Resonant atoms and molecules on the simple cubic lattice at filling 2

Each site of the infinite simple cubic lattice holds any number of atoms a and molecules b, with n = n_a + 2n_b. A site has 6 neighbours.
H = −Σ_⟨ij⟩ K_ij + Σ u_i, with K_ij = a_i†a_j + ½b_i†b_j + h.c. and u = 8n(n − 1) + 16n_b − 2(b†a² + h.c.).
Bound e, the lowest energy per site at mean density ⟨n⟩ = 2.

Bounds and percentage ranges are rounded outwards (lower ends down, upper ends up). Gaps and other percentages come from the printed numbers.

Anderson's bound writes H as a sum of overlapping cluster Hamiltonians h, each at least its lowest level. A chemical potential handles the density: replacing u by v = u − 15.1n shifts e by −30.2. Each h conserves N = Σ n, so small N can be diagonalized (levels at or near the minimum are rounded down, to certified floors). For the tail of large N, h is bounded by a sum of one-site floors, since ±K_ij ≤ n_i + n_j, and b†a² + h.c. ≤ 4n_b + ¼n_a(n_a − 1) gives u ≥ −(15/2)n + (15/2)n².
A bond has h = −K₁₂ + (1/6)(v₁ + v₂). For N = 0…5 the lowest levels are 0, −3.517, −6.112, −7.323, −7.3282, −6.014. For whole n the floor is 1.25n² − (143/30)n ≥ 2n − 9.05 on each end, so h ≥ 2N − 18.1, which is at least −6.1 from N = 6 on. So e ≥ 30.2 + 3 × (−7.3282) ≥ 8.215.

For the star of bonds around a site, let h be 0.46u − 8.92n at the centre, plus the mean of 0.54u − 9.85n − 3K over its 6 neighbours. For N = 0…16 the lowest levels are 0, −9.121, −12.506, −15.056, −17.308, −19.342, −21.179, −22.814, −24.218, −25.357, −26.244, −26.901, −27.338, −27.5572, −27.548, −27.3, −26.815, and none is below −26.099 from there to N = 21. For whole n the floor is 3.45n² − 15.37n ≥ 1.9n − 20.76 on the centre and 0.675n² − (169/60)n ≥ 1.9n − 8.075 on each of 6 tips, so h ≥ 1.9N − 69.21, which is at least −27.41 from N = 22 on. The stars add up to H with u replaced by u − 18.77n, so e ≥ 37.54 − 27.5572 ≥ 9.982.

Trial states bound e from above. The best Gutzwiller product of one-site states that was found has probabilities P(0), P(1), … ≈ 0.008, 0.216, 0.560, 0.198, 0.017, 0.001, <0.001, … with |⟨a⟩| = 1.22 and |⟨b⟩| = 0.06. From its unrounded amplitudes, on-site energy 19.64171 and hopping −8.98969 give e ≤ 10.653. Products of clusters of 2 sites, holding 1/6 of the bonds, give 10.625. Those of 3 sites, holding 2/9 of the bonds, give 10.615.

In the table, a cluster's bonds first have equal weights within a class, each with its share of its ends. Then each u, n and bond gets its own weight. The chemical potential is optimized for every entry. Sectors up to the listed N are certified one by one, on symmetric states, which hold the lowest level by Perron–Frobenius. An asterisk means that the tail's floor is reached, so a higher N could do better. Gaps from the reweighted bounds to 10.615 are relative to T = 9.01, the size of the hopping energy in the cluster product.
clusters | sites | N ≤ | states in the largest sector | e ≥ (equal) | e ≥ (reweighted) | gap | seconds
bonds | 2 | 18 | 195 | 8.215 | 8.215 | 27% | 0.2
pairs of adjacent bonds | 3 | 10 | 332 | 9.065 | 9.125 | 17% | 0.3
4-rings | 4 | 12 | 977 | 9.448 | 9.448 | 13% | 0.2
stars | 7 | 21 | 117503 | 9.882* | 9.997* | 6.9% | 42

For the stars, leaving the weights of n or of u unoptimized gives 9.985 or 9.955. With all weights free, also making equivalent sites agree on every P(n) up to n = 5 gives 10.015. Thus 10.015 ≤ e ≤ 10.615, and the Gutzwiller bound is too high by 0.42% to 7.1% of T.

With the hopping scaled by s, using reweighted 4-rings:
s | e ≥ | Gutzwiller e ≤
1/4 | 15.087 | 15.515
1/2 | 13.744 | 14.619
3/4 | 11.751 | 12.798
5/4 | 6.983 | 8.331
3/2 | 4.417 | 5.892
2 | −0.906 | 0.783
As e is concave in s, the true hopping energy at s = 1 is at least (−0.906 − 10.615)/1 = −11.521 and at most (10.615 − 13.744)/0.5 = −6.258.